Density inequalities against level counting for Rf

In atomic units and in the continuum, 104 electrons around a fixed charge 104 have H = Σ (pᵢ²/2 − 104/rᵢ) + Σ 1/rᵢⱼ, with 5356 pairs. Bound the lowest energy E.

Final and intermediate bounds are rounded outwards (lower ones down, upper ones up) unless marked ≈, with the constant K rounded down. Gaps come from the printed bounds.

1. No repulsion. The kinetic energy at density ρ is at least K∫ρ^(5/3) (Lieb–Thirring), with K = 2.23 (Frank, Hundertmark, Jex and Nam), and Kρ^(5/3) − Wρ ≥ −cW₊^(5/2) with c = 0.4(0.6/K)^(3/2). Here c ≤ 0.0559. Write 104/r = W + 104/0.43, so that W > 0 only for r < 0.43 and ∫W₊^(5/2) = (5π²/4)·104^(5/2)·√0.43 ≤ 892400. Then E ≥ −0.0559·892400 − 104·104/0.43 ≥ −75040.

2. Screening. By Lieb and Oxford, Σ 1/rᵢⱼ averages at least the Hartree energy D less 1.68∫ρ^(4/3). Since 1.68ρ^(4/3) ≤ 0.05ρ^(5/3) + 0.84²ρ/0.05, that costs 0.84²·104/0.05 ≤ 1468 and leaves K = 2.18, with c ≤ 0.0578. By convexity D ≥ ∫ρu/r − ½∫u′²dr for any u(r) with u(0) = 0.
Take u = 104 − 104(1 − x)² for x = r/0.4 below 1, and u = 104 beyond. Then (104 − u)/r = W, with W = 104(1 − x)²/r inside and W = 0 outside.
½∫u′²dr = (104²·4/3)/0.8 ≤ 18030 and ∫W₊^(5/2) = 4π·(512/693)·104^(5/2)·√0.4 ≤ 647700, so
E ≥ −0.0578·647700 − 18030 − 1468 ≥ −56940.
With u = 104 − 104e^(−6.5r) the potential left over has rW = 104e^(−6.5r).
½∫u′²dr = 104²·6.5/4 ≤ 17580 and ∫W₊^(5/2) = 4π·104^(5/2)·√(π/16.25) ≤ 609500, so
E ≥ −0.0578·609500 − 17580 − 1468 ≥ −54280.

3. Counting levels instead. Without repulsion the electrons fill the shells −5408/n² as 2, 8, 18, 32, 44, and E ≥ −5408·(2 + 8/4 + 18/9 + 32/16 + 44/25) ≥ −52790.

4. A trial state. For this bound, take the filling 1s² 2p⁶ 2s² 3d¹⁰ 3s² 3p⁶ 4f¹⁴ 4s² 4p⁶ 4d¹⁰ 5g¹⁸ 5s² 5p⁶ 5d¹⁰ 5f⁸, which needn't be the atom's own. Average over determinants and drop exchange. By Newton's theorem each pair repels by at most ⟨1/r⟩ of its later member, so each subshell sees a point charge Z* and can be hydrogenic. Within a nodeless one there is a further factor 1 − C(4n, 2n)/16ⁿ, at most 5/8 for 1s, 0.73 for 2p, 0.78 for 3d, 0.81 for 4f and 0.83 for 5g. Some combination of hydrogenic 4f and 5f is orthogonal to the 4f already chosen, and serves as 5f with energy at most −Z*²/50; likewise for 2s, 3s, 3p, 4s, 4p, 4d, 5s, 5p and 5d.
1s²: Z* = 104 − 5/16 = 103.6875, energy −2·103.6875²/2 ≤ −10751
2p⁶: Z* = 104 − 2 − 2.5·0.73 = 100.175, energy −6·100.175²/8 ≤ −7526
2s²: Z* = 104 − 8 − 0.5 = 95.5, energy −2·95.5²/8 ≤ −2280
3d¹⁰: Z* = 104 − 10 − 4.5·0.78 = 90.49, energy −10·90.49²/18 ≤ −4549
3s²: Z* = 104 − 20 − 0.5 = 83.5, energy −2·83.5²/18 ≤ −774
3p⁶: Z* = 104 − 22 − 2.5 = 79.5, energy −6·79.5²/18 ≤ −2106
4f¹⁴: Z* = 104 − 28 − 6.5·0.81 = 70.735, energy −14·70.735²/32 ≤ −2189
4s²: Z* = 104 − 42 − 0.5 = 61.5, energy −2·61.5²/32 ≤ −236
4p⁶: Z* = 104 − 44 − 2.5 = 57.5, energy −6·57.5²/32 ≤ −619
4d¹⁰: Z* = 104 − 50 − 4.5 = 49.5, energy −10·49.5²/32 ≤ −765
5g¹⁸: Z* = 104 − 60 − 8.5·0.83 = 36.945, energy −18·36.945²/50 ≤ −491
5s²: Z* = 104 − 78 − 0.5 = 25.5, energy −2·25.5²/50 ≤ −26
5p⁶: Z* = 104 − 80 − 2.5 = 21.5, energy −6·21.5²/50 ≤ −55
5d¹⁰: Z* = 104 − 86 − 4.5 = 13.5, energy −10·13.5²/50 ≤ −36
5f⁸: Z* = 104 − 96 − 3.5 = 4.5, energy −8·4.5²/50 ≤ −3.2
The sum is −32406.2, and rounding up, E ≤ −32400.

Result: −52790 ≤ E ≤ −32400. Relative to the trial state's total binding, 32400, the gaps are 132% (Lieb–Thirring), 75.7% (quadratic screening), 67.5% (exponential screening) and 62.9% (bare shells). A numerical mean field gives −34340 (uncertified), 18450 above the lower bound and 1940 below the upper. Steps 1 and 3 bound the same operator, and step 1 is 22250 lower. With its radius retuned it scales as 1/K, so the semiclassical K = 2.871 would give −75040·2.23/2.871 ≈ −58300. Screening wins back 20760, which is less than that loss of 22250.